Lower bounds from smaller clusters, for t d p̄ π⁻ π⁻

Five point charges move in continuous three-dimensional space, with H = Σ pᵢ²/2mᵢ + Σᵢ<ⱼ qᵢqⱼ/rᵢⱼ and ħ = 1. Particles 1 to 5 are t, d, p̄, π⁻, π⁻, with charges +1, +1, −1, −1, −1 and masses 26.58, 17.75, 8.88, 1.321, 1.321 in muon masses, so that energies are in muonic hartree. Only Coulomb forces act, and nothing decays. E is the bottom of the spectrum, at zero total momentum, with identical particles symmetric in space. Labels such as 13 name groups of particles. Bound E by splitting H.

Bounds are rounded outwards (lower ones down, upper ones up). Gaps, and percentages of them, come from the printed numbers.

If H is split into pieces, E is at least the sum of their ground energies. An attraction −g/r with kinetic energy νk²/2, where the momentum k is conjugate to the separation, has the ground energy −g²/(2ν). An isolated pair has ν = 1/mᵢ + 1/mⱼ:
attracting pairs | g | ν | energy alone
13 | 1 | 1/26.58 + 1/8.88 | −3.328
14, 15 | 1 | 1/26.58 + 1/1.321 | −0.6292
23 | 1 | 1/17.75 + 1/8.88 | −2.959
24, 25 | 1 | 1/17.75 + 1/1.321 | −0.6147

Drop the repulsions (12, 34, 35, 45) and divide each particle's kinetic energy equally among its attractions. Rounded down, the pairs get ν₁₃ = 0.06884; ν₁₄ = ν₁₅ = 0.3910; ν₂₃ = 0.07508; ν₂₄ = ν₂₅ = 0.3972, so E ≥ −½[1/0.06884 + 2 × 1/0.3910 + 1/0.07508 + 2 × 1/0.3972] ≥ −18.998. Better, particle 1 gives all to 13; 2 gives all to 23; 3 gives 0.58 to 13 and 0.42 to 23; 4 gives 0.5 to 14 and 0.5 to 24; 5 gives 0.5 to 15 and 0.5 to 25. Then ν₁₃ = 0.1029; ν₁₄ = ν₁₅ = ν₂₄ = ν₂₅ = 0.3785; ν₂₃ = 0.1036, and E ≥ −½[1/0.1029 + 4 × 1/0.3785 + 1/0.1036] ≥ −14.970.

At zero total momentum p₁ can be eliminated, and any combination Σcₙpₙ with cⱼ − cᵢ = 1 (and c₁ = 0) is conjugate to the separation of i and j. A semidefinite program picks
k₁₃ = 0.535p₂ + p₃ + 0.331p₄ + 0.331p₅, ν₁₃ = 0.1274
k₁₄ = 0.054p₂ + 0.032p₃ + p₄ + 0.038p₅, ν₁₄ = 0.411
k₁₅ = 0.054p₂ + 0.032p₃ + 0.038p₄ + p₅, ν₁₅ = 0.411
k₂₃ = −0.608p₂ + 0.392p₃ − 0.198p₄ − 0.198p₅, ν₂₃ = 0.1388
k₂₄ = −0.065p₂ − 0.019p₃ + 0.935p₄ − 0.016p₅, ν₂₄ = 0.414
k₂₅ = −0.065p₂ − 0.019p₃ − 0.016p₄ + 0.935p₅, ν₂₅ = 0.414
To three decimals, Σνk² is 0.094p₂² + 0.15p₃² + 0.793p₄² + 0.793p₅² + 0.075p₂·p₃ + 0.075p₂·p₄ + 0.075p₂·p₅ + 0.076p₃·p₄ + 0.076p₃·p₅ + 0.076p₄·p₅, and twice the kinetic energy is 0.094p₂² + 0.15p₃² + 0.795p₄² + 0.795p₅² + 0.075p₂·p₃ + 0.075p₂·p₄ + 0.075p₂·p₅ + 0.075p₃·p₄ + 0.075p₃·p₅ + 0.075p₄·p₅. Unrounded, the latter minus the former is positive semidefinite. So E ≥ −½[1/0.1274 + 2 × 1/0.411 + 1/0.1388 + 2 × 1/0.414] ≥ −12.376.

A triple can also keep part of a repulsion. Each takes a positive part of the kinetic form, which fixes its three ν (rounded here, with their shares of the isolated values; the rest of each is spent in triples that lack that pair). Its energy is at least inf (hφ)/φ for its Hamiltonian h and any φ > 0 (Barta). Here log φ is a polynomial of 255 terms in compactified distances, and Bernstein expansions verify the infimum. With optimized shares:
134 (and likewise 135): potential −0.175/r₁₃ − 0.59/r₁₄ + 0.58/r₃₄, with ν₁₃ = 0.02467 (16%), ν₁₄ = 0.28038 (35%), ν₃₄ = 0.13871 (16%). Its pair 14 alone would have −0.6208, and the triple is above −0.6388.
145: potential −0.34/r₁₄ − 0.34/r₁₅ + 0.41/r₄₅, with ν₁₄ = 0.1620 (20%), ν₁₅ = 0.1620 (20%), ν₄₅ = 0.4505 (30%). Its pair 14 alone would have −0.3568, and the triple is above −0.3574.
234 (and likewise 235): potential −0.14/r₂₃ − 0.42/r₂₄ + 0.42/r₃₄, with ν₂₃ = 0.02301 (14%), ν₂₄ = 0.20712 (25%), ν₃₄ = 0.09205 (11%). Its pair 24 alone would have −0.4258, and the triple is above −0.4338.
245: potential −0.51/r₂₄ − 0.51/r₂₅ + 0.59/r₄₅, with ν₂₄ = 0.2431 (30%), ν₂₅ = 0.2431 (30%), ν₄₅ = 0.1035 (6.8%). Its pair 24 alone would have −0.5350, and the triple is above −0.5362.
123: potential −0.65/r₁₃ − 0.72/r₂₃ + 0.83/r₁₂, with ν₁₃ = 0.09892 (66%), ν₂₃ = 0.12137 (72%), ν₁₂ = 0.00248 (2.6%). Its pair 13 alone would have −2.136, and the triple is above −2.1544.
124 (and likewise 125): potential −0.07/r₁₄ − 0.07/r₂₄ + 0.085/r₁₂, with ν₁₄ = 0.04644 (5.8%), ν₂₄ = 0.04648 (5.7%), ν₁₂ < 0.00001. Its pair 14 alone would have −0.0528, and the triple is above −0.0538.
So E ≥ −2 × 0.6388 − 0.3574 − 2 × 0.4338 − 0.5362 − 2.1544 − 2 × 0.0538 ≥ −5.301.

From above, 300 correlated Gaussians give E ≤ −4.046, in ball arithmetic. Relative to that energy:
pieces | E ≥ | gap | seconds
pairs, equal shares | −18.998 | 370% | –
pairs, tuned shares | −14.970 | 270% | –
pairs, mixed momenta | −12.376 | 206% | 0.07
triples | −5.301 | 31% | 120
Thus −5.301 ≤ E ≤ −4.046, from the row for triples. Triples close 85% of the gap that pairs leave.

The rest is uncertified. The triples' own trial energies add up to −5.227, so up to about 5.9% of their gap comes from bounding them, and the rest from the splitting. With the repulsions dropped, the best triples would give about −12.0. In the Gaussian state the repulsion is 1.94 (12), 1.47 (34, 35) and 0.392 (45), or 46% of the pairs' gap of 8.330. Each triple's mean in that state exceeds its bound. The last column is the loss, relative to |E|, of the best splitting without that triple and its copies.
triple | mean | excess, over all copies | loss without it
134 (×2) | −0.5059 | 0.2658 | 18%
145 | −0.2309 | 0.1265 | 3.9%
234 (×2) | −0.2601 | 0.3474 | 13%
245 | −0.3912 | 0.1450 | 6.4%
123 | −2.0382 | 0.1162 | 64%
124 (×2) | 0.0727 | 0.2530 | 2.4%

The relaxations' optimal ⟨1/r⟩, beside the Gaussian state's:
pairs | coupling | pairs' optimum | triples' optimum | Gaussians
12 | +1 | dropped | 0.48 | 1.94
13 | −1 | 7.85 | 3.7 | 5.69
14, 15 | −1 | 2.43 | 1.0 | 0.764
23 | −1 | 7.20 | 3.1 | 3.02
24, 25 | −1 | 2.42 | 1.0 | 0.834
34, 35 | +1 | dropped | 0.054 | 0.737
45 | +1 | dropped | under 0.03 | 0.392